Temple's bound by hand for the lowest Pᵉ level of charges −1, −1, +3 with masses 3, 1, 12

Particles 1, 2 and 3 have charges −1, −1, +3 and masses 3, 1, 12, and move in continuous space. With ħ = 1,
H = p₁²/6 + p₂²/2 + p₃²/24 − 3/r₁ − 3/r₂ + 1/r₁₂,
where r₁ and r₂ are measured from particle 3 and p₃ = −p₁ − p₂.
The Pᵉ sector has L = 1 and even parity. It has no s orbitals, so its continuum starts at E∞ = −2.7, the 2p energy of the pair (1, 3), whose reduced mass is 2.4. Enclose its lowest level E₁ with a single exponential, relative to the binding energy B = E∞ − E₁.

Bounds are rounded outwards (lower ones down, upper ones up). Gaps and the final percentages come from the printed numbers.

Removing the recoil. Particle 3's kinetic energy and a share of particle 1's attraction form a hydrogenic problem, with no s wave in this sector, so p₃²/24 − 0.6/r₁ ≥ −12 × 0.6²/8. That leaves an atom with a fixed centre:
H ≥ H′ = p₁²/6 + p₂²/2 − 2.4/r₁ − 3/r₂ + 1/r₁₂ − 0.54

The next level. Removing the positive term 1/r₁₂ lowers the first levels to −3.825 (2p2p), −3.2 (2p3p), −2.98125 (2p4p) and −2.88 (2p5p). On 2p2p, 2p3p and 2p4p, r₁₂ has the matrix D ≈ [1.8260, −0.55407, −0.22703; −0.55407, 4.2398, −1.2327; −0.22703, −1.2327, 7.7084], and by Cauchy–Schwarz 1/r₁₂ is at least the operator that is D⁻¹ on them and 0 elsewhere (Bazley's projection). Adding D⁻¹ to their energies gives [−3.24800, 0.08426, 0.03047; 0.08426, −2.94033, 0.04401; 0.03047, 0.04401, −2.84359], with eigenvalues −3.2704, −2.9437 and −2.8179. 2p5p and the higher states stay put, so, rounding down, E₂ ≥ −2.944. With no level in between, (H − E₁)(H + 2.944) ≥ 0, which is Temple's E₁ ≥ ⟨H⟩ − σ²/(−2.944 − ⟨H⟩) for a state with ⟨H⟩ < −2.944 and variance σ².

An uncorrelated function. Take φ = A exp(−3.6r₁ − 0.95r₂), with wⱼ = xⱼ + iyⱼ, A = w₁z₂ − z₁w₂ and θᵢ the angle at particle i:
Hφ/φ ≈ −3.18885 − 113/(120r₂) + 1/r₁₂ − 0.285 cos θ₃.
Here ⟨1/r₂⟩ = 0.475, ⟨1/r₁₂⟩ ≈ 0.44817 and ⟨cos θ₃⟩ = 0, so ⟨H⟩ ≈ −3.18885 − 0.44729 + 0.44817 = −3.18797, which rounds up to −3.1879. Also ⟨1/r₁₂²⟩ ≈ 0.25922, ⟨1/r₂²⟩ = 361/1200, ⟨1/(r₂r₁₂)⟩ ≈ 0.26859, ⟨cos² θ₃⟩ = 0.2 and ⟨cos θ₃/r₁₂⟩ ≈ 0.030951. The covariances of 1/r₂, 1/r₁₂ and cos θ₃ are
[0.07521, 0.05571, 0; 0.05571, 0.05836, 0.03095; 0, 0.03095, 0.2000].
Weighted by the coefficients in Hφ/φ, the diagonal gives 0.06669 + 0.05836 + 0.01625 and the cross terms −0.12256, so σ² ≈ 0.01874. Subtracting 0.01874/0.2439 gives −3.2648 ≤ E₁ ≤ −3.1879.

For scale, a separate calculation with 126 Hylleraas terms gives −3.193284 ≤ E₁ ≤ −3.193271, whose upper end gives B ≈ 0.493. These are several choices of exp(−αr₁ − βr₂ + γr₁₂), some tuned on a coarse grid:
choice | α, β, γ | E₁ ≤ | σ² | E₁ ≥ | gap/B
hydrogenic | 3.6, 18/13, 0 | −3.1180 | 0.0943 | −3.660 | 1.1
tuned for ⟨H⟩ at γ = 0 | 3.55, 1, 0 | −3.1893 | 0.01897 | −3.2667 | 0.16
tuned for Temple at γ = 0 | 3.6, 0.95, 0 | −3.1879 | 0.01874 | −3.2648 | 0.16
tuned for ⟨H⟩ | 3.55, 0.95, −0.05 | −3.1898 | 0.01992 | −3.2709 | 0.16
tuned for Temple | 3.6, 0.95, 0 | −3.1879 | 0.01874 | −3.2648 | 0.16
exact cusps | 3.6, 18/13, 0.375 | −3.1439 | 0.1336 | −3.813 | 1.4

One more term, ψ = (1 + t f) A exp(−3.6r₁ − 0.95r₂), with t chosen for the lower bound:
f | t | E₁ ≤ | σ² | E₁ ≥ | gap/B
r₁₂² | −0.0092 | −3.1894 | 0.01657 | −3.2570 | 0.14
r₁r₂ cos θ₃ | 0.031 | −3.18969 | 0.01382 | −3.2460 | 0.11
r₂² | 0.05 | −3.1611 | 0.01967 | −3.2518 | 0.18
The table leaves out f = r₁₂, (r₁ − r₂)², r₁r₂, r₁, r₂ and (r₁₂ − r₂), each of which removes under 3% of the lower bound's error. For f = r₁r₂ cos θ₃, in Lehmann's form, E₁ ≥ −2.944 + ‖(H + 2.944)ψ‖²/⟨ψ|H + 2.944|ψ⟩ ≈ −2.944 − (0.078263 − 0.25790t + 4.1467t²)/(0.24398 + 0.11945t − 1.8291t²), which at t = 0.031 is at least −3.2460.

Measured from −3.193271, that function's upper bound is 0.73% of B higher and its lower bound 11% lower, against 130% without repulsion. Bazley's small matrix itself gives E₁ ≥ −3.271, which is 16% lower.